Handy–Bessis bounds for the well 0.5x⁴ + x² − 5x

A particle on the whole line has H = p² + V, with V = 0.5x⁴ + x² − 5x and ħ = 2m = 1. Bound the lowest level, E₀.

Bounds, including derived ones, are rounded outwards (lower ones down, upper ones up). Widths come from the printed numbers.

The lowest state has no node, so μₜ = ∫xᵗψ dx are the moments of a positive measure. For a test function h, (H − E)h = R with
  R = −h″ + (0.5x⁴ + x² − 5x − E)h.
At E = E₀, ∫Rψ dx = 0. Taking h = xᵗ gives
  0.5μₜ₊₄ + μₜ₊₂ − 5μₜ₊₁ − Eμₜ − t(t − 1)μₜ₋₂ = 0
With μ₀ = 1, in terms of E, μ₁, μ₂ and μ₃,
  μ₄ = 2E + 10μ₁ − 2μ₂
  μ₅ = 2Eμ₁ + 10μ₂ − 2μ₃
  μ₆ = 4 − 4E − 20μ₁ + 4μ₂ + 2Eμ₂ + 10μ₃
  μ₇ = 20E + 112μ₁ − 4Eμ₁ − 40μ₂ + 4μ₃ + 2Eμ₃

Their Hankel matrix must be positive. For instance,
  μ₂μ₄ − μ₃² = 2Eμ₂ + 10μ₁μ₂ − 2μ₂² − μ₃² ≥ 0
  μ₄μ₆ − μ₅² = 8E − 8E² + 40μ₁ − 80Eμ₁ − 8μ₂ + 16Eμ₂ + 4E²μ₂ + 20Eμ₃ − 200μ₁² − 4E²μ₁² + 80μ₁μ₂ − 20Eμ₁μ₂ + 100μ₁μ₃ + 8Eμ₁μ₃ − 108μ₂² − 4Eμ₂² + 20μ₂μ₃ − 4μ₃² ≥ 0
Where that fails, some h has R > 0, which the integral above forbids at E₀. At E = −2.7,
  h = x⁴ − 4x³ + 7x + 9
  h″ = 12x² − 24x
  R = 0.5x⁸ − 2x⁷ + x⁶ − 5.5x⁵ + 27.2x⁴ − 3.8x³ − 38x² − 2.1x + 24.3
R is positive, with minimum 0.84 at x ≈ 1.12. As h > 0 too, the local energy E + R/h exceeds E, and E₀ > −2.7 (Barta).
At E = 0,
  h = x⁶ − 6x⁵ + 5x⁴ + 19x³ − 6x² − 40x − 8
  h″ = 30x⁴ − 120x³ + 60x² + 114x − 12
  R = 0.5x¹⁰ − 3x⁹ + 3.5x⁸ − 1.5x⁷ + 32x⁶ − 26x⁵ − 135x⁴ + 110x³ + 132x² − 74x + 12
R is positive, with minimum 2.9 at x ≈ 0.238. Here h changes sign at x ≈ −0.211 and 2.25. Kept only where h < 0, so that hR < 0, the test function is a trial state of energy below E, so E₀ < 0.
The table has the best bounds found as more moments are used, each with an exactly checked h. Diagonalization guides the search for E. The interval's width is relative to the first excitation energy, E₁ − E₀ ≈ 3.97.

moments up to | matrix size | E₀ | width | seconds
x⁴ | 3 | ≥ −3.6 | — | 0.02
x⁶ | 4 | ≥ −3.6 | — | 0.02
x⁸ | 5 | ≥ −2.3 | — | 0.03
x¹⁰ | 6 | [−2.2, −0.3] | 0.48 | 0.04
x¹² | 7 | [−1.77, −1.01] | 0.19 | 0.04
x¹⁴ | 8 | [−1.55, −1.23] | 0.081 | 0.05
x¹⁶ | 9 | [−1.53, −1.411] | 0.030 | 0.07
x²⁰ | 11 | [−1.456, −1.439] | 0.0043 | 0.08
x²⁴ | 13 | [−1.4460, −1.4437] | 5.8×10⁻⁴ | 0.1
x²⁸ | 15 | [−1.44523, −1.44493] | 7.6×10⁻⁵ | 0.2
x³² | 17 | [−1.445166, −1.445130] | 9.1×10⁻⁶ | 0.2
x⁴⁰ | 21 | [−1.44514901, −1.44514848] | 1.3×10⁻⁷ | 0.4

Any positive factor may multiply both the measure and the test function, which changes the recursion. With moments up to x¹⁴, and factors scaled to the diagonalized state's size:

factor | E₀ | width
exp(−0.1x²) | [−1.492, −1.30] | 0.048
exp(−0.2x²) | [−1.480, −1.36] | 0.030
exp(−0.6x²) | [−1.461, −1.435] | 0.0065

With the factor exp(−0.6x²),
  R = −h″ + 2.4xh′ + (0.5x⁴ − 0.44x² − 5x + 1.2 − E)h
  0.5μₜ₊₄ − 0.44μₜ₊₂ − 5μₜ₊₁ + [1.2(2t + 1) − E]μₜ − t(t − 1)μₜ₋₂ = 0
At E = −1.47,
  h = x⁸ − 2x⁷ − 3.5x⁶ − 3x⁵ + 5x⁴ + 23.4x³ + 58x² + 71x + 43.7
  h′ = 8x⁷ − 14x⁶ − 21x⁵ − 15x⁴ + 20x³ + 70.2x² + 116x + 71
  h″ = 56x⁶ − 84x⁵ − 105x⁴ − 60x³ + 60x² + 140.4x + 116
  R = 0.5x¹² − x¹¹ − 2.19x¹⁰ − 5.62x⁹ + 35.91x⁸ − 8.42x⁷ − 73.945x⁶ + 40.194x⁵ + 45.68x⁴ − 30.282x³ − 0.968x² + 1.07x + 0.679
R is positive, with minimum 0.20 at x ≈ 0.500. Also h > 0, so E₀ > −1.47.
At E = −1.34,
  h = x⁸ − 30x⁷ + 300x⁶ + 700x⁵ − 200x⁴ − 2760x³ − 5800x² − 7600x − 4460
  h′ = 8x⁷ − 210x⁶ + 1800x⁵ + 3500x⁴ − 800x³ − 8280x² − 11600x − 7600
  h″ = 56x⁶ − 1260x⁵ + 9000x⁴ + 14000x³ − 2400x² − 16560x − 11600
  R = 0.5x¹² − 15x¹¹ + 149.56x¹⁰ + 358.2x⁹ − 60.26x⁸ − 3768.2x⁷ − 1286x⁶ + 9852.4x⁵ + 2694x⁴ − 8538.4x³ − 209.6x² + 1316x + 271.6
R is positive, with minimum 16 at x ≈ 0.714. Here h changes sign at x ≈ −1.23 and 2.40, so E₀ < −1.34.

moments up to | E₀ with this factor | width | seconds
x⁴ | ≥ −4.8 | — | 0.02
x⁶ | [−2.1, 2.6] | 1.2 | 0.02
x⁸ | [−2.0, −0.9] | 0.28 | 0.02
x¹⁰ | [−1.66, −1.33] | 0.083 | 0.03
x¹² | [−1.463, −1.36] | 0.026 | 0.04
x¹⁴ | [−1.461, −1.435] | 0.0065 | 0.04
x¹⁶ | [−1.4498, −1.4430] | 0.0017 | 0.05
x²⁰ | [−1.44545, −1.44498] | 1.2×10⁻⁴ | 0.09
x²⁴ | [−1.445155, −1.445123] | 8.1×10⁻⁶ | 0.1
x²⁸ | [−1.4451500, −1.4451478] | 5.5×10⁻⁷ | 0.2
x³² | [−1.44514877, −1.44514862] | 3.8×10⁻⁸ | 0.2

Perturbation theory about the oscillator 1.44x², whose lowest state is exp(−0.6x²), multiplies that state by 1 + h₁ + h₂ + …, with
  h₁ = (2000x − 37x² − 50x⁴)/960
  h₂ = (−7220000x + 36549910x² − 3332000x³ + 224071x⁴ − 1800000x⁵ + 83300x⁶ + 22500x⁸)/16588800
Its partial sums, of the terms as rounded, compare with the best bounds on E₀ as follows.

order | energy term | sum | (sum − nearer bound)/(E₁ − E₀)
0 and 1 | 613/480 ≈ 1.277 | 1.277 | 0.69
2 | ≈ −4.407 | −3.130 | −0.42
3 | ≈ 2.514 | −0.616 | 0.21
4 | ≈ −3.275 | −3.891 | −0.62
5 | ≈ 10.371 | 6.480 | 2.0
6 | ≈ −29.017 | −22.537 | −5.3

Let E* be the lowest level for V = 0.5x⁴ + 0.5x² − 5x. With test functions exp(−0.6x²) h,
  R = −h″ + 2.4xh′ + (0.5x⁴ − 0.94x² − 5x + 1.2 − E)h
  0.5μₜ₊₄ − 0.94μₜ₊₂ − 5μₜ₊₁ + [1.2(2t + 1) − E]μₜ − t(t − 1)μₜ₋₂ = 0
  μ₄ = −2.4 + 2E + 10μ₁ + 1.88μ₂
  μ₅ = −7.2μ₁ + 2Eμ₁ + 10μ₂ + 1.88μ₃
  μ₆ = (−320 + 2350E + 11750μ₁ − 5291μ₂ + 1250Eμ₂ + 6250μ₃)/625
At E = −3,
  h = x² + 0.6
  h′ = 2x
  h″ = 2
  R = 0.5x⁶ − 0.64x⁴ − 5x³ + 8.436x² − 3x + 0.52
R is positive, with minimum 0.21 at x ≈ 0.224. Also h > 0, so E* > −3.
At E = −1.9,
  h = x⁶ + 2x⁵ − 3x⁴ − 11x³ − 15x² − 20x − 9
  h′ = 6x⁵ + 10x⁴ − 12x³ − 33x² − 30x − 20
  h″ = 30x⁴ + 40x³ − 36x² − 66x − 30
  R = 0.5x¹⁰ + x⁹ − 2.44x⁸ − 12.38x⁷ + 2.82x⁶ + 45.54x⁵ − 3.5x⁴ − 59.5x³ + 25.96x² + x + 2.1
R is positive, with minimum 0.29 at x ≈ 0.868. Here h changes sign at x ≈ −0.651 and 2.50, so E* < −1.9.
Moments up to x³² put E* in [−2.07761171, −2.07761143], and E* − E₀ in [−0.63246309, −0.63246266].